Three-index conditions on a few orbitals: H₂BO⁻, (10e, 9o)

The model geometry is planar C2v, with these bond lengths in Å: B–O 1.28; each B–H 1.28. Angle: H1–B–H2 111°. H is the Coulomb Hamiltonian of 10 electrons in the 9 natural orbitals of a ¹A₁ CASSCF/cc-pVDZ solution, with 3 inner orbitals (3 a₁) kept full. This finite model is defined by its integrals in double precision, and its lower bounds say nothing about the continuum.

Orbitals (C2v labels; main atomic weights; outer means beyond the valence shells):
1 (a₁): σ(B–H); H 1s 51%, B 2s 36%
2 (b₂): σ(B–H); H 1s 54%, B 2p 41%
3 (a₁): σ(B–O); O 2p 66%, B 2p 21%
4 (b₂): O 2p
5 (b₁): π(B–O); O 2p 74%, B 2p 26%
6 (b₁): π*(B–O); B 2p 61%, O 2p 23%, non-valence 16%
7 (b₂): partly outer
8 (a₁): σ*(B–O); B 2s 45%, O 2p 11%, H 1s 10%, non-valence 14%
9 (a₁): σ*(B–O, B–H); B 2p 39%, H 1s 36%

The determinant Φ with occupations |222220000⟩ lies at −100.7236 hartree. E is H's lowest singlet eigenvalue, in millihartree (mEh) from there, and −E will be called the correlation energy. On which orbitals must T1 and T2′ be imposed to mend the DQG lower bound?

Energy bounds are rounded outwards (lower ones down, upper ones up). The gaps and percentages that follow come from the printed numbers.

⟨H⟩ is linear in the one- and two-electron density matrices (the moments), so its minimum under conditions that every state obeys is a lower bound, here certified in interval arithmetic. The minimizing moments are called the optimum. With annihilators a, occupations n = a†a and their total N, ⟨B†B⟩ ≥ 0 for any linear combination B of monomials aa (D), a†a† (Q) or a†a (G). For aaa (T1) or a†aa (T2), the three-electron terms cancel in ⟨B†B + BB†⟩ ≥ 0. T2′ is ⟨B†B + CC†⟩ ≥ 0, where C is of type a†aa and B adds single annihilators to it. The moments are spin-invariant, and obey the sum rules ⟨X(N − 10)⟩ = ⟨XS_z⟩ = 0 for X = 1 or a†a.

Full CI (1,408 ¹A₁ functions) gives a state Ψ with the leading weights |222220000⟩ 0.947, |222202000⟩ 0.011, |222111100⟩ 0.0094, |221211010⟩ 0.0066, |221120110⟩ 0.0044, |222020200⟩ 0.0042 and occupations 1.992, 1.991, 1.978, 1.974, 1.957, 0.044, 0.027, 0.023, 0.015. Ψ proves E ≤ −119.020 and is numerically exact, so a lower bound's gap to that is its own slack. DQG gives E ≥ −130.34 in 0.2 s, a gap of 11.32 mEh, or 9.5% of the correlation energy.

Restricted to k orbitals, T1 and T2′ are matrices with one row for each operator, or k(2k² − k + 1) spin-adapted rows. The DQG optimum, with (uncertified) occupations 1.986, 1.987, 1.976, 1.970, 1.952, 0.056, 0.029, 0.026, 0.018, violates them by over 10⁻⁵ on 5 of the 36 pairs, 45 of the 84 triples and 110 of the 126 quadruples of orbitals. An eigenvalue is the least value of a condition's mean square over B with coefficients of norm 1. Each line below adds the conditions on one of the most violated sets to DQG, or on all sets of a size at once, as separate matrices.
orbitals | rows | lowest eigenvalue | E ≥ | DQG gap closed
{1,7} | 14 | −0.0020 | −130.28 | 0.5%
{8,9} | 14 | −0.0014 | −130.31 | 0.3%
{1,4,7} | 48 | −0.0028 | −130.17 | 1.5%
{1,3,7} | 48 | −0.0026 | −130.24 | 0.9%
{1,5,7} | 48 | −0.0025 | −130.26 | 0.7%
{1,3,8,9} | 116 | −0.0035 | −129.75 | 5.2%
{1,4,7,9} | 116 | −0.0034 | −129.99 | 3.1%
{1,4,5,7} | 116 | −0.0032 | −130.10 | 2.1%
{1,3,4,7} | 116 | −0.0031 | −130.04 | 2.7%
all pairs | 504 | – | −130.25 | 0.8%
all triples | 4032 | – | −129.67 | 5.9%

Now grow the best of those quadruples, 1 [σ(B–H)], 3 [σ(B–O)], 8 [σ*(B–O)] and 9 [σ*(B–O, B–H)], by adding each time the orbital that exposes the lowest eigenvalue. The DQG optimum violates T1 on the set. Take B₁ = a₈↑a₃↑a₁↓ and B₂ = a₉↑a₃↑a₁↓ (braces are anticommutators).
rounded mean of | Ψ | DQG
{B₁†, B₁} = n₁↓n₃↑n₈↑ + (1−n₁↓)(1−n₃↑)(1−n₈↑) = 1 − n₁↓ − n₃↑ − n₈↑ + n₁↓n₃↑ + n₁↓n₈↑ + n₃↑n₈↑ | 0.0026 | 0.0025
{B₂†, B₂} = n₁↓n₃↑n₉↑ + (1−n₁↓)(1−n₃↑)(1−n₉↑) | 0.0035 | 0.0006
{B₁†, B₂} = [n₁↓n₃↑ − (1−n₁↓)(1−n₃↑)]a†₈↑a₉↑ = −(1 − n₁↓ − n₃↑)a†₈↑a₉↑ | −0.0020 | −0.0018
In the last column the cross term's size exceeds the Cauchy–Schwarz limit √(0.0025×0.0006) = 0.0012. For B = B₁ + 2B₂, ⟨B†B + BB†⟩ = 0.0025 + 4×0.0006 − 4×0.0018 = −0.0023, against 0.0086 in Ψ.
The DQG optimum violates T2′ on the set. Take B₁ = a†₈↓a₉↑a₃↑ and B₂ = a†₉↓a₉↑a₃↑.
rounded mean of | Ψ | DQG
{B₁†, B₁} = n₃↑(1−n₈↓)n₉↑ + (1−n₃↑)n₈↓(1−n₉↑) = n₈↓ − n₃↑n₈↓ + n₃↑n₉↑ − n₈↓n₉↑ | 0.0077 | 0.0052
{B₂†, B₂} = n₃↑n₉↑(1−n₉↓) + (1−n₃↑)(1−n₉↑)n₉↓ | 0.0022 | 0.0003
{B₁†, B₂} = −[n₃↑n₉↑ − (1−n₃↑)(1−n₉↑)]a†₉↓a₈↓ = (1 − n₃↑ − n₉↑)a†₉↓a₈↓ | 0.0032 | 0.0023
In the last column the cross term's size exceeds the Cauchy–Schwarz limit √(0.0052×0.0003) = 0.0012. For B = B₁ − 2B₂, ⟨B†B + BB†⟩ = 0.0052 + 4×0.0003 − 4×0.0023 = −0.0028, against 0.0037 in Ψ. With 116 rows on {1,3,8,9} (0.3 s), E ≥ −129.75: 5.2% of the DQG gap is closed.

Adding orbital 2, 4, 5, 6 or 7 would expose an eigenvalue of −0.0019, −0.00049, −0.0019, −0.00073 or −0.0023, so 7 [partly outer] is next. The previous optimum violates T1 on the enlarged set. Take B₁ = a₈↑a₇↓a₇↑, B₂ = a₉↑a₃↓a₃↑, B₃ = a₈↑a₃↑a₁↓ and B₄ = a₈↑a₃↓a₃↑, with {B₁†, B₂} = 0.
rounded mean of | Ψ | optimum
{B₁†, B₁} = n₇↑n₇↓n₈↑ + (1−n₇↑)(1−n₇↓)(1−n₈↑) = 1 − n₇↑ − n₇↓ − n₈↑ + n₇↑n₇↓ + n₇↑n₈↑ + n₇↓n₈↑ | 0.96978 | 0.97422
{B₂†, B₂} = n₃↑n₃↓n₉↑ + (1−n₃↑)(1−n₃↓)(1−n₉↑) | 0.00859 | 0.00633
{B₃†, B₃} = n₁↓n₃↑n₈↑ + (1−n₁↓)(1−n₃↑)(1−n₈↑) | 0.00261 | 0.00237
{B₄†, B₄} = n₃↑n₃↓n₈↑ + (1−n₃↑)(1−n₃↓)(1−n₈↑) | 0.00320 | 0.00199
{B₁†, B₃} = [n₈↑ + (1−n₈↑)]a†₇↑a†₇↓a₃↑a₁↓ = a†₇↑a†₇↓a₃↑a₁↓ | 0.00135 | 0.01569
{B₁†, B₄} = [n₈↑ + (1−n₈↑)]a†₇↑a†₇↓a₃↓a₃↑ = a†₇↑a†₇↓a₃↓a₃↑ | −0.00746 | −0.01257
{B₂†, B₃} = −[n₃↑ + (1−n₃↑)]a†₃↓a†₉↑a₈↑a₁↓ = −a†₃↓a†₉↑a₈↑a₁↓ | 0.00041 | 0.00033
{B₂†, B₄} = [n₃↑n₃↓ − (1−n₃↑)(1−n₃↓)]a†₉↑a₈↑ = −(1 − n₃↑ − n₃↓)a†₉↑a₈↑ | −0.00440 | −0.00328
{B₃†, B₄} = −[n₃↑n₈↑ − (1−n₃↑)(1−n₈↑)]a†₁↓a₃↓ = (1 − n₃↑ − n₈↑)a†₁↓a₃↓ | 0.00009 | 0.00042
For B = B₁ + 20B₂ − 14B₃ + 38B₄, the last column gives ⟨B†B + BB†⟩ = 0.97422 + 400×0.00633 + 196×0.00237 + 1444×0.00199 − 28×0.01569 − 76×0.01257 − 560×0.00033 − 1520×0.00328 − 1064×0.00042 = −0.16762, against 1.92002 in Ψ.
The previous optimum violates T2′ on the enlarged set. Take B₁ = n₁↑a₇↑, B₂ = n₁↓a₇↑ and B₃ = a†₁↓a₇↓a₁↑.
rounded mean of | Ψ | optimum
{B₁†, B₁} = n₁↑n₇↑ + n₁↑(1−n₇↑) = n₁↑ | 0.9958 | 0.9934
{B₂†, B₂} = n₁↓n₇↑ + n₁↓(1−n₇↑) | 0.9958 | 0.9934
{B₃†, B₃} = n₁↑(1−n₁↓)n₇↓ + (1−n₁↑)n₁↓(1−n₇↓) | 0.0013 | 0.0002
{B₁†, B₂} = n₁↑n₁↓n₇↑ + n₁↑n₁↓(1−n₇↑) = n₁↑n₁↓ | 0.9944 | 0.9917
{B₁†, B₃} = −a†₁↓a₇↓a₁↑a†₁↑a†₇↑a₁↑ = a†₁↓a†₇↑a₇↓a₁↑ | 0.0001 | 0.0014
{B₂†, B₃} = −a†₁↓a†₇↑a₁↓a†₁↓a₇↓a₁↑ = −a†₁↓a†₇↑a₇↓a₁↑ | −0.0001 | −0.0014
For B = B₁ − B₂ − 2B₃, the last column gives ⟨B†B + BB†⟩ = 0.9934 + 0.9934 + 4×0.0002 − 2×0.9917 − 4×0.0014 − 4×0.0014 = −0.0070, against 0.0072 in Ψ. With 230 rows on {1,3,7,8,9} (0.4 s), E ≥ −129.56: 6.9% of the DQG gap is closed.

Adding orbital 2, 4, 5 or 6 would expose an eigenvalue of −0.0036, −0.0037, −0.0016 or −0.00073, so 4 [O 2p] is next. The previous optimum violates T1 on the enlarged set. For B = a₇↑a₄↑a₃↑, {B†, B} = n₃↑n₄↑n₇↑ + (1−n₃↑)(1−n₄↑)(1−n₇↑) = 1 − n₃↑ − n₄↑ − n₇↑ + n₃↑n₄↑ + n₃↑n₇↑ + n₄↑n₇↑ has the mean 0.0013 in Ψ, but −0.0009 in that optimum.
The previous optimum violates T2′ on the enlarged set. For B = a†₈↓a₇↑a₄↑, {B†, B} = n₄↑n₇↑(1−n₈↓) + (1−n₄↑)(1−n₇↑)n₈↓ = n₈↓ + n₄↑n₇↑ − n₄↑n₈↓ − n₇↑n₈↓ has the mean 0.0014 in Ψ, but −0.0012 in that optimum. With 402 rows on {1,3,4,7,8,9} (0.8 s), E ≥ −128.24: 19% of the DQG gap is closed.

Adding orbital 2, 5 or 6 would expose an eigenvalue of −0.0057, −0.0012 or −0.0011, so 2 [σ(B–H)] is next. With 644 rows on {1,2,3,4,7,8,9} (1.9 s), E ≥ −124.17: 55% of the DQG gap is closed.

Adding orbital 5 or 6 would expose an eigenvalue of −0.0027 or −0.0018, so 5 [π(B–O)] is next. With 968 rows on {1,2,3,4,5,7,8,9} (2.6 s), E ≥ −123.45: 61% of the DQG gap is closed.

Orbital 6 [π*(B–O)] comes last. With 1,386 rows on {1,2,3,4,5,6,7,8,9} (4.4 s), E ≥ −119.488: 96% of the DQG gap is closed, and 0.468 mEh (0.39% of the correlation energy) is left.

So 7 of the 9 orbitals, with 46% of the rows, bring 57% of what all 9 gain.